Density-matrix bounds for H₂SiSiH as the Si1–H1 bond stretches, (5e, 5o)

The model geometry is planar Cs, with these bond lengths in Å: Si1–Si2 2.29; Si1–H1 1.53; Si2–H2 1.50; Si2–H3 1.49. Angles: H2–Si2–Si1 130°, H3–Si2–Si1 123°, H1–Si1–Si2 87°. Dihedral: H2–Si2–Si1–H1 0°. From there Si1–H1 is set to r = 1.3, 1.53, 1.8, 2.2, 2.6, 3.1 and 3.8 Å, the pieces moving rigidly. At each point H is the Coulomb Hamiltonian of 5 electrons in the 5 natural orbitals of a ²A″ CASSCF/cc-pVDZ solution, with 13 inner orbitals (11 a′, 2 a″) kept full. This finite model is defined by its integrals in double precision, and its lower bounds say nothing about the continuum.

Orbitals at 1.53 Å (Cs labels; main atomic weights):
1 (a′): σ(Si1–H1); H1 1s 53%, Si1 3p 29%
2 (a′): on Si1; Si1 3s 53%, Si1 3p 42%
3 (a″): π(Si1–Si2); Si2 3p 72%, Si1 3p 26%
4 (a″): π*(Si1–Si2); Si1 3p 61%, Si2 3p 18%, non-valence 21%
5 (a′): σ*(Si1–H1); Si1 3p 44%, H1 1s 43%

E(r) is H's lowest doublet eigenvalue, in millihartree (mEh) from −579.513 hartree. The correlation energy will mean its depth below Φ, the high-spin determinant of these orbitals with most weight in that state. How do the lower bounds hold up along this path, and what do they prove about its shape?

Energy bounds are rounded outwards (lower ones down, upper ones up). The gaps and percentages that follow come from the printed numbers, and are rounded up where marked ≤.

⟨H⟩ is linear in the one- and two-electron density matrices (the moments), so its minimum under conditions that every state obeys is a lower bound, here certified in interval arithmetic. The minimizing moments are called the optimum. With annihilators a, occupations n = a†a and their total N, ⟨B†B⟩ ≥ 0 for any linear combination B of monomials aa (D), a†a† (Q) or a†a (G). For aaa (T1) or a†aa (T2), the three-electron terms cancel in ⟨B†B + BB†⟩ ≥ 0. With S_z = S = 1/2, the sum rules are ⟨X(N↑ − 3)⟩ = ⟨X(N↓ − 2)⟩ = ⟨XS₊⟩ = 0 for X = 1 or a†a.

Full CI gives the trial state Ψ (²A″), which is numerically exact, so the gaps below are the lower bounds' own slack.
r | natural occupations | weight of Φ | correlation energy | E ≤
1.3 Å | 1.99 1.94 1.01 0.05 0.01 | 0.96 | 28.2 | −7.777
1.53 Å | 1.98 1.94 1.01 0.05 0.02 | 0.96 | 31.4 | −31.735
1.8 Å | 1.96 1.94 1.01 0.05 0.05 | 0.95 | 36.8 | −21.347
2.2 Å | 1.95 1.89 1.00 0.11 0.05 | 0.92 | 48.4 | 11.962
2.6 Å | 1.95 1.77 1.00 0.23 0.05 | 0.86 | 66.0 | 41.137
3.1 Å | 1.95 1.52 1.00 0.48 0.04 | 0.73 | 98.7 | 62.361
3.8 Å | 1.95 1.21 1.00 0.79 0.04 | 0.51 | 148 | 71.114
At 3.8 Å, Φ is a poor reference. It may lie well above the Hartree–Fock determinant, which would make the relative gaps there look smaller.

Lower bounds, with each gap as a share of the correlation energy:
r | DQ | DQG | DQG+T1 | DQG+T1+T2
1.3 Å | −16.66 (32%) | −8.513 (2.6%) | −7.810 (0.12%) | −7.778 (≤ 0.0036%)
1.53 Å | −43.67 (38%) | −32.624 (2.8%) | −31.769 (0.11%) | −31.736 (≤ 0.0032%)
1.8 Å | −37.20 (43%) | −22.457 (3.0%) | −21.395 (0.13%) | −21.348 (≤ 0.0028%)
2.2 Å | −10.2 (46%) | 10.357 (3.3%) | 11.876 (0.18%) | 11.960 (≤ 0.0042%)
2.6 Å | 11.9 (44%) | 38.77 (3.6%) | 41.009 (0.19%) | 41.133 (0.0061%)
3.1 Å | 23.6 (39%) | 59.17 (3.2%) | 62.203 (0.16%) | 62.356 (0.0051%)
3.8 Å | 28.4 (29%) | 67.63 (2.4%) | 70.944 (0.11%) | 71.111 (0.0020%)
mean seconds | 0.03 | 0.06 | 0.1 | 0.5

Next is the DQG optimum, uncertified. An eigenvalue is the least value of a condition's mean square over B with coefficients of norm 1 (– if above −10⁻⁵).
r | DQG gap | largest difference from Ψ's occupations | T1 eigenvalue | T2 eigenvalue | gap closed by T1
1.3 Å | 0.736 | 0.0031 | −0.0017 | −0.0028 | 96%
1.53 Å | 0.889 | 0.0040 | −0.0025 | −0.0036 | 96%
1.8 Å | 1.110 | 0.0064 | −0.0038 | −0.0054 | 96%
2.2 Å | 1.605 | 0.012 | −0.0074 | −0.0099 | 95%
2.6 Å | 2.367 | 0.026 | −0.016 | −0.019 | 95%
3.1 Å | 3.191 | 0.044 | −0.024 | −0.029 | 95%
3.8 Å | 3.484 | 0.12 | −0.021 | −0.026 | 95%

At 1.53 Å, Ψ has the leading weights |22100⟩ 0.959, |20120⟩ 0.022, |02102⟩ 0.0091 (digits are occupations of that point's natural orbitals, in order). The DQG optimum violates T1, for example on orbitals 1 [σ(Si1–H1)], 2 [on Si1] and 5 [σ*(Si1–H1)]. Take B₁ = a₅↑a₂↓a₂↑ and B₂ = a₅↑a₁↓a₁↑ (braces are anticommutators).
rounded mean of | Ψ | DQG
{B₁†, B₁} = n₂↑n₂↓n₅↑ + (1−n₂↑)(1−n₂↓)(1−n₅↑) = 1 − n₂↑ − n₂↓ − n₅↑ + n₂↑n₂↓ + n₂↑n₅↑ + n₂↓n₅↑ | 0.0372 | 0.0346
{B₂†, B₂} = n₁↑n₁↓n₅↑ + (1−n₁↑)(1−n₁↓)(1−n₅↑) | 0.0009 | 0.0002
{B₁†, B₂} = [n₅↑ + (1−n₅↑)]a†₂↑a†₂↓a₁↓a₁↑ = a†₂↑a†₂↓a₁↓a₁↑ | 0.0037 | 0.0054
In the last column the cross term's size exceeds the Cauchy–Schwarz limit √(0.0346×0.0002) = 0.0026. For B = B₁ − 5B₂, ⟨B†B + BB†⟩ = 0.0346 + 25×0.0002 − 10×0.0054 = −0.0144, against 0.0227 in Ψ. Alone, this 2×2 block gives E ≥ −32.590, closing 3.8% of the gap.

That optimum also violates T2, for example on orbitals 1 [σ(Si1–H1)], 2 [on Si1] and 5 [σ*(Si1–H1)]. Take B₁ = a†₅↓a₂↓a₁↓ and B₂ = a†₂↑a₅↑a₁↓.
rounded mean of | Ψ | DQG
{B₁†, B₁} = n₁↓n₂↓(1−n₅↓) + (1−n₁↓)(1−n₂↓)n₅↓ = n₅↓ + n₁↓n₂↓ − n₁↓n₅↓ − n₂↓n₅↓ | 0.9591 | 0.9618
{B₂†, B₂} = n₁↓(1−n₂↑)n₅↑ + (1−n₁↓)n₂↑(1−n₅↑) | 0.0011 | 0.0006
{B₁†, B₂} = [n₁↓ + (1−n₁↓)]a†₂↑a†₂↓a₅↓a₅↑ = a†₂↑a†₂↓a₅↓a₅↑ | −0.0287 | −0.0391
In the last column the cross term's size exceeds the Cauchy–Schwarz limit √(0.9618×0.0006) = 0.0240. For B = B₁ + 17B₂, ⟨B†B + BB†⟩ = 0.9618 + 289×0.0006 − 34×0.0391 = −0.1942, against 0.3012 in Ψ. Alone, this 2×2 block gives E ≥ −32.617, closing 0.8% of the gap.

At 3.8 Å, where the DQG gap is largest in mEh, Ψ has the leading weights |22100⟩ 0.506, |20120⟩ 0.306, |21110⟩ 0.163. The DQG optimum violates T2, for example on orbitals 1 [on Si1], 2 [σ(Si1–H1)] and 4 [σ*(Si1–H1)]. Take B₁ = n₁↓a₄↑, B₂ = n₁↑a₄↑ and B₃ = a†₁↓a₂↓a₁↑.
rounded mean of | Ψ | DQG
{B₁†, B₁} = n₁↓n₄↑ + n₁↓(1−n₄↑) = n₁↓ | 0.976 | 0.963
{B₂†, B₂} = n₁↑n₄↑ + n₁↑(1−n₄↑) | 0.976 | 0.963
{B₃†, B₃} = n₁↑(1−n₁↓)n₂↓ + (1−n₁↑)n₁↓(1−n₂↓) | 0.000 | 0.008
{B₁†, B₂} = n₁↑n₁↓n₄↑ + n₁↑n₁↓(1−n₄↑) = n₁↑n₁↓ | 0.976 | 0.961
{B₁†, B₃} = −a†₁↓a†₄↑a₁↓a†₁↓a₂↓a₁↑ = −a†₁↓a†₄↑a₂↓a₁↑ | 0.000 | 0.019
{B₂†, B₃} = −a†₁↓a₂↓a₁↑a†₁↑a†₄↑a₁↑ = a†₁↓a†₄↑a₂↓a₁↑ | 0.000 | −0.019
For B = B₁ − B₂ − B₃, the last column gives ⟨B†B + BB†⟩ = 0.963 + 0.963 + 0.008 − 2×0.961 − 2×0.019 − 2×0.019 = −0.064, against 0.000 in Ψ. Alone, this 3×3 block gives E ≥ 68.33, closing 20% of the gap.

That optimum also violates T1, for example on orbitals 1 [on Si1], 2 [σ(Si1–H1)], 4 [σ*(Si1–H1)] and 5 [π*(Si1–Si2)]. Take B₁ = a₅↑a₄↑a₁↓ and B₂ = a₅↑a₂↓a₁↑.
rounded mean of | Ψ | DQG
{B₁†, B₁} = n₁↓n₄↑n₅↑ + (1−n₁↓)(1−n₄↑)(1−n₅↑) = 1 − n₁↓ − n₄↑ − n₅↑ + n₁↓n₄↑ + n₁↓n₅↑ + n₄↑n₅↑ | 0.000 | 0.007
{B₂†, B₂} = n₁↑n₂↓n₅↑ + (1−n₁↑)(1−n₂↓)(1−n₅↑) | 0.001 | 0.004
{B₁†, B₂} = [n₅↑ + (1−n₅↑)]a†₁↓a†₄↑a₂↓a₁↑ = a†₁↓a†₄↑a₂↓a₁↑ | 0.000 | −0.019
In the last column the cross term's size exceeds the Cauchy–Schwarz limit √(0.007×0.004) = 0.005. For B = B₁ + B₂, ⟨B†B + BB†⟩ = 0.007 + 0.004 − 2×0.019 = −0.027, against 0.001 in Ψ. Alone, this 2×2 block gives E ≥ 68.09, closing 13% of the gap.

One point's lower bound and another's upper bound enclose E(3.8 Å) − E(1.53 Å), which the trial energies put at 102.849.
conditions | at least | at most | width over that
DQG | 67.63 − (−31.735) = 99.365 | 71.114 − (−32.624) = 103.738 | 4.3%
DQG+T1 | 70.944 − (−31.735) = 102.679 | 71.114 − (−31.769) = 102.883 | 0.20%
DQG+T1+T2 | 71.111 − (−31.735) = 102.846 | 71.114 − (−31.736) = 102.85 | 0.0039%
DQG proves that 1.53 Å is the lowest of these points in this orbital space, whereas DQ cannot rule out 1.8 Å.